A ladder of bounds on the lowest ¹Σ⁺, ³Σ⁺ and ³Π levels of two electrons on charges 3/2, 3/2 and 1/2 (line, R = 1.25 bohr)

Two electrons move in the continuum around fixed point charges: X(1), X(2) and X(3) lie on a line in that order, with spacing R, where R = 1.25. In atomic units Ĥ = h₁ + h₂ + 1/r₁₂, with h = −∇²/2 − (3/2)/r_X(1) − (3/2)/r_X(2) − (1/2)/r_X(3). Energies omit the Coulomb energy among the centres, (3/4)/1.25 + (9/4)/1.25 + (3/4)/2.5 = 2.7. The point group is C∞v, of whose rotations about the z axis only multiples of 45° are used to sort the states. In each of the sectors ¹Σ⁺ (totally symmetric), ³Σ⁺ and ³Π (transforming like x), the levels are E₀ ≤ E₁ ≤ …, with each multiplet counted once. Enclose E₀.

Bounds are rounded outwards (lower ones and ρ down, upper ones up). Percentage gaps come from the printed numbers.

The simplest bound unites the centres. With the hydrogen-like g_A = −∇²/2 − 3.5/r_A, h = (3/7)g_X(1) + (3/7)g_X(2) + (1/7)g_X(3), so dropping the repulsion and filling each g's shells gives at least −12.25 for singlets (1s²) and −7.65625 for triplets (1s 2s). The states of h below −0.297 are counted by the eigenvalues above 1 of its Birman–Schwinger kernel. Expanding that in 1518 Sturmians, with a bound on the rest, shows that eigenvalue number 31 is at most 0.952, so there are only 30: 10×σ + 6×π + 3×δ + φ. Gaussian orbitals |i⟩ approximate those, and 3×σ + 2×π more allow for correlation. Bounds on their residuals prove h ≥ Σ eᵢ|i⟩⟨i| − 0.297(1 − P), where P projects on all 37. These are the main ones used below, with their radius about the centre of charge, their mean inverse distance from each kind of centre (which shows where they sit) and their e:

orbital | √⟨r²⟩ | ⟨1/r_X(1)⟩ | ⟨1/r_X(2)⟩ | ⟨1/r_X(3)⟩ | e
1σ | 1.01 | 1.22 | 1.42 | 0.61 | −2.8459
2σ | 1.47 | 1.16 | 1.01 | 0.71 | −1.8174
1π | 2.01 | 0.59 | 0.63 | 0.46 | −1.1972
3σ | 2.64 | 0.46 | 0.63 | 0.56 | −1.0563
4σ | 3.0 | 0.52 | 0.45 | 0.53 | −0.8008
5σ | 3.6 | 0.41 | 0.39 | 0.33 | −0.7079
2π | 3.2 | 0.39 | 0.39 | 0.39 | −0.6901
3π | 4.5 | 0.30 | 0.32 | 0.26 | −0.5806
4π | 5.3 | 0.23 | 0.23 | 0.23 | −0.3915

¹Σ⁺ has 13·14/2 (σ⊗σ) + 8·9/2 (π⊗π) + 3·4/2 (δ⊗δ) + 1·2/2 (φ⊗φ) = 134 configurations. ³Σ⁺ has 13·12/2 (σ⊗σ) + 8·7/2 (π⊗π) + 3·2/2 (δ⊗δ) = 109 configurations. ³Π has 13·8 (σ⊗π) + 8·3 (π⊗δ) + 3·1 (δ⊗φ) = 131 configurations. Without repulsion a configuration has its bare energy, the sum of its e. A state with an electron outside P is only known to lie above −2.8459 − 0.297 = −3.1429, a ceiling on every bound from these orbitals. Bazley's projection restores part of the repulsion: by Cauchy–Schwarz, 1/r₁₂ is at least the operator that is (Q r₁₂ Q)⁻¹ on a set Q of configurations and 0 elsewhere, so that replacement lowers every level.

Alone in Q, a configuration is lifted by 1/⟨r₁₂⟩, which is less than its true ⟨1/r₁₂⟩, while the others stay at their bare energies. The lowest few are:

sector | configuration | bare | ⟨r₁₂⟩ | bare + 1/⟨r₁₂⟩ | ⟨1/r₁₂⟩
¹Σ⁺ | (1σ)² | −2.8459 − 2.8459 = −5.6918 | 1.286 | −4.91 | 1.02
¹Σ⁺ | 1σ 2σ | −2.8459 − 1.8174 = −4.6633 | 1.326 | −3.91 | 1.03
¹Σ⁺ | 1σ 3σ | −2.8459 − 1.0563 = −3.9022 | 2.598 | −3.52 | 0.554
¹Σ⁺ | 1σ 4σ | −2.8459 − 0.8008 = −3.6467 | 2.909 | −3.30 | 0.458
³Σ⁺ | 1σ 2σ | −2.8459 − 1.8174 = −4.6633 | 1.901 | −4.14 | 0.609
³Σ⁺ | 1σ 3σ | −2.8459 − 1.0563 = −3.9022 | 2.667 | −3.53 | 0.438
³Σ⁺ | 1σ 4σ | −2.8459 − 0.8008 = −3.6467 | 2.933 | −3.31 | 0.411
³Σ⁺ | 1σ 5σ | −2.8459 − 0.7079 = −3.5538 | 3.417 | −3.26 | 0.353
³Π | 1σ 1π | −2.8459 − 1.1972 = −4.0431 | 2.191 | −3.59 | 0.536
³Π | 1σ 2π | −2.8459 − 0.6901 = −3.5360 | 3.136 | −3.22 | 0.378
³Π | 1σ 3π | −2.8459 − 0.5806 = −3.4265 | 4.320 | −3.20 | 0.289
³Π | 1σ 4π | −2.8459 − 0.3915 = −3.2374 | 5.121 | −3.04 | 0.226

With Q made of all configurations of the lowest orbitals (29 s in all), each sector's first two levels are bounded as follows:

orbitals | size of Q in ¹Σ⁺ | E₀ ≥ | E₁ ≥ | size of Q in ³Σ⁺ | E₀ ≥ | E₁ ≥ | size of Q in ³Π | E₀ ≥ | E₁ ≥
1 | 1 | −4.9142 | −4.6633 | 0 | −4.6633 | −3.9022 | 0 | −4.0431 | −3.5360
2 | 3 | −4.8949 | −3.9091 | 1 | −4.1372 | −3.9022 | 0 | −4.0431 | −3.5360
4 | 4 | −4.8889 | −3.9091 | 1 | −4.1372 | −3.9022 | 2 | −3.5867 | −3.5360
5 | 7 | −4.8696 | −3.9090 | 3 | −4.1250 | −3.6467 | 3 | −3.5817 | −3.5360
7 | 16 | −4.8661 | −3.8882 | 10 | −4.1176 | −3.5224 | 5 | −3.5810 | −3.5360
13 | 22 | −4.8636 | −3.8852 | 13 | −4.1167 | −3.5211 | 18 | −3.5707 | −3.2374
18 | 47 | −4.8587 | −3.8818 | 34 | −4.1139 | −3.5155 | 36 | −3.5698 | −3.2306
30 | 83 | −4.8554 | −3.8782 | 63 | −4.1118 | −3.5132 | 81 | −3.5668 | −3.2144
33 | 101 | −4.8514 | −3.8580 | 79 | −4.1072 | −3.5124 | 101 | −3.5651 | −3.2112
37 | 134 | −4.8090 | −3.8295 | 109 | −4.0902 | −3.5010 | 131 | −3.5541 | −3.2106

For a normalized ψ of K symmetrized correlated Gaussians, λ = ⟨Ĥ⟩ is an upper bound and r = (Ĥ − λ)ψ is the residual. If λ < ρ ≤ E₁, then (Ĥ − E₀)(Ĥ − ρ) ≥ 0, which gives Temple's E₀ ≥ λ − ‖r‖²/(ρ − λ). Even with half its kinetic energy, h is certified to stay above −4.1. So with T the electrons' kinetic energy and any s > 0, Ĥ + c ≥ (T + s)/2 for c = 8.2 + s/2. Dividing the product by Ĥ + c discounts the residual's short wavelengths, and gives the weighted bound E₀ ≥ λ − μ(ρ + c)/(ρ − λ) for a certified μ ≥ 2⟨r|(T + s)⁻¹|r⟩. Both norms are rounded up far enough to cover the rounding of λ.

¹Σ⁺ has ρ = −3.83, s = 2 and c = 9.2:

K | λ | ‖r‖² | μ | Temple's bound | weighted bound | seconds
4 | −4.701 | 3.33 | 0.133 | −8.53 | −5.521 | 0.3
8 | −4.744 | 2.20 | 0.0449 | −7.16 | −5.008 | 0.7
16 | −4.7620 | 1.46 | 0.0116 | −6.33 | −4.8289 | 1.4
32 | −4.7661 | 0.600 | 0.00186 | −5.408 | −4.7768 | 2.8
64 | −4.76680 | 0.239 | 0.000235 | −5.022 | −4.76815 | 6.3
128 | −4.766879 | 0.0861 | 2.02×10⁻⁵ | −4.8588 | −4.766995 | 16
256 | −4.7668856 | 0.0349 | 1.90×10⁻⁶ | −4.8042 | −4.7668965 | 53

In the last row ρ − λ = 0.9368856, so the weighted bound subtracts 1.90×10⁻⁶·5.37/0.9368856 ≤ 0.0000109.

³Σ⁺ has ρ = −3.501, s = 2 and c = 9.2:

K | λ | ‖r‖² | μ | Temple's bound | weighted bound | seconds
4 | −3.996 | 3.27 | 0.150 | −10.61 | −5.723 | 0.2
8 | −4.048 | 2.23 | 0.0600 | −8.13 | −4.674 | 0.4
16 | −4.074 | 1.27 | 0.0138 | −6.30 | −4.212 | 0.8
32 | −4.0798 | 0.732 | 0.00282 | −5.35 | −4.1076 | 1.6
64 | −4.08090 | 0.273 | 0.000325 | −4.552 | −4.08410 | 4.4
128 | −4.081018 | 0.117 | 2.70×10⁻⁵ | −4.283 | −4.081284 | 14
256 | −4.0810278 | 0.0404 | 3.30×10⁻⁶ | −4.1507 | −4.0810603 | 49

In the last row ρ − λ = 0.5800278, so the weighted bound subtracts 3.30×10⁻⁶·5.699/0.5800278 ≤ 0.0000325.

³Π has ρ = −3.211, s = 2 and c = 9.2 (its Gaussians also reach ³Φ, which Bazley's bound puts above −3.1429):

K | λ | ‖r‖² | μ | Temple's bound | weighted bound | seconds
4 | −3.491 | 1.86 | 0.0824 | −10.14 | −5.254 | 0.3
8 | −3.531 | 1.35 | 0.0280 | −7.75 | −4.056 | 0.7
16 | −3.542 | 0.709 | 0.00636 | −5.69 | −3.658 | 1.5
32 | −3.5454 | 0.376 | 0.00127 | −4.67 | −3.5682 | 3.3
64 | −3.54592 | 0.175 | 0.000222 | −4.069 | −3.54989 | 8.2
128 | −3.546005 | 0.0768 | 4.02×10⁻⁵ | −3.776 | −3.546724 | 24
256 | −3.546018 | 0.0340 | 9.95×10⁻⁶ | −3.648 | −3.546196 | 76

In the last row ρ − λ = 0.335018, so the weighted bound subtracts 9.95×10⁻⁶·5.989/0.335018 ≤ 0.000178.

Here are the lower bounds together. In brackets is each one's gap to the best upper bound, relative to the ionization energy (the ion's ground energy, from a separate trial function, less this level's upper bound: −2.846 + 4.766 = 1.920 for ¹Σ⁺, −2.846 + 4.081 = 1.235 for ³Σ⁺, −2.846 + 3.546 = 0.700 for ³Π).

method | ¹Σ⁺ | ³Σ⁺ | ³Π
united centres | −12.25 (390%) | −7.657 (290%) | −7.657 (587%)
bare | −5.6918 (48%) | −4.6633 (47%) | −4.0431 (71%)
Bazley, one configuration | −4.9142 (7.7%) | −4.1372 (4.5%) | −3.5867 (5.8%)
Bazley, 37 orbitals | −4.8090 (2.2%) | −4.0902 (0.74%) | −3.5541 (1.2%)
Temple | −4.8042 (1.9%) | −4.1507 (5.6%) | −3.648 (15%)
weighted | −4.7668965 (0.00057%) | −4.0810603 (0.0026%) | −3.546196 (0.025%)
E₀ ∈ | [−4.7668965, −4.7668856] | [−4.0810603, −4.0810278] | [−3.546196, −3.546018]

³Σ⁺ − ¹Σ⁺ is in [0.6858253, 0.6858687], and the first row whose bound on ³Σ⁺ proves that order is "bare". ³Π − ¹Σ⁺ is in [1.2206896, 1.2208785], and the first row whose bound on ³Π proves that order is "bare". Adding 2.7 for the centres puts ¹Σ⁺ above −2.067, at least 0.183 above separated centres with one 1s electron on a charge 3/2 and one 1s electron on another charge 3/2 (−9/8 − 9/8 = −2.25). Adding 2.7 for the centres puts ³Σ⁺ above −1.382, at least 0.868 above separated centres with one 1s electron on a charge 3/2 and one 1s electron on another charge 3/2. The lowest triplet is ³Σ⁺, as the same methods give ³Π ≥ −3.546196, ³Δ ≥ −3.1800 and at least −3.1429 in every other sector. The last trial functions have these means, which are not bounds (Σ runs over the electrons, and equivalent centres are averaged):

state | kinetic energy | r₁₂ | 1/r₁₂ | Σ1/r_X(1) | Σ1/r_X(2) | Σ1/r_X(3)
¹Σ⁺ | 2.434 | 1.53 | 0.833 | 2.337 | 2.610 | 1.225
³Σ⁺ | 2.857 | 2.08 | 0.555 | 2.261 | 2.287 | 1.341
³Π | 1.962 | 2.58 | 0.455 | 1.712 | 1.921 | 1.028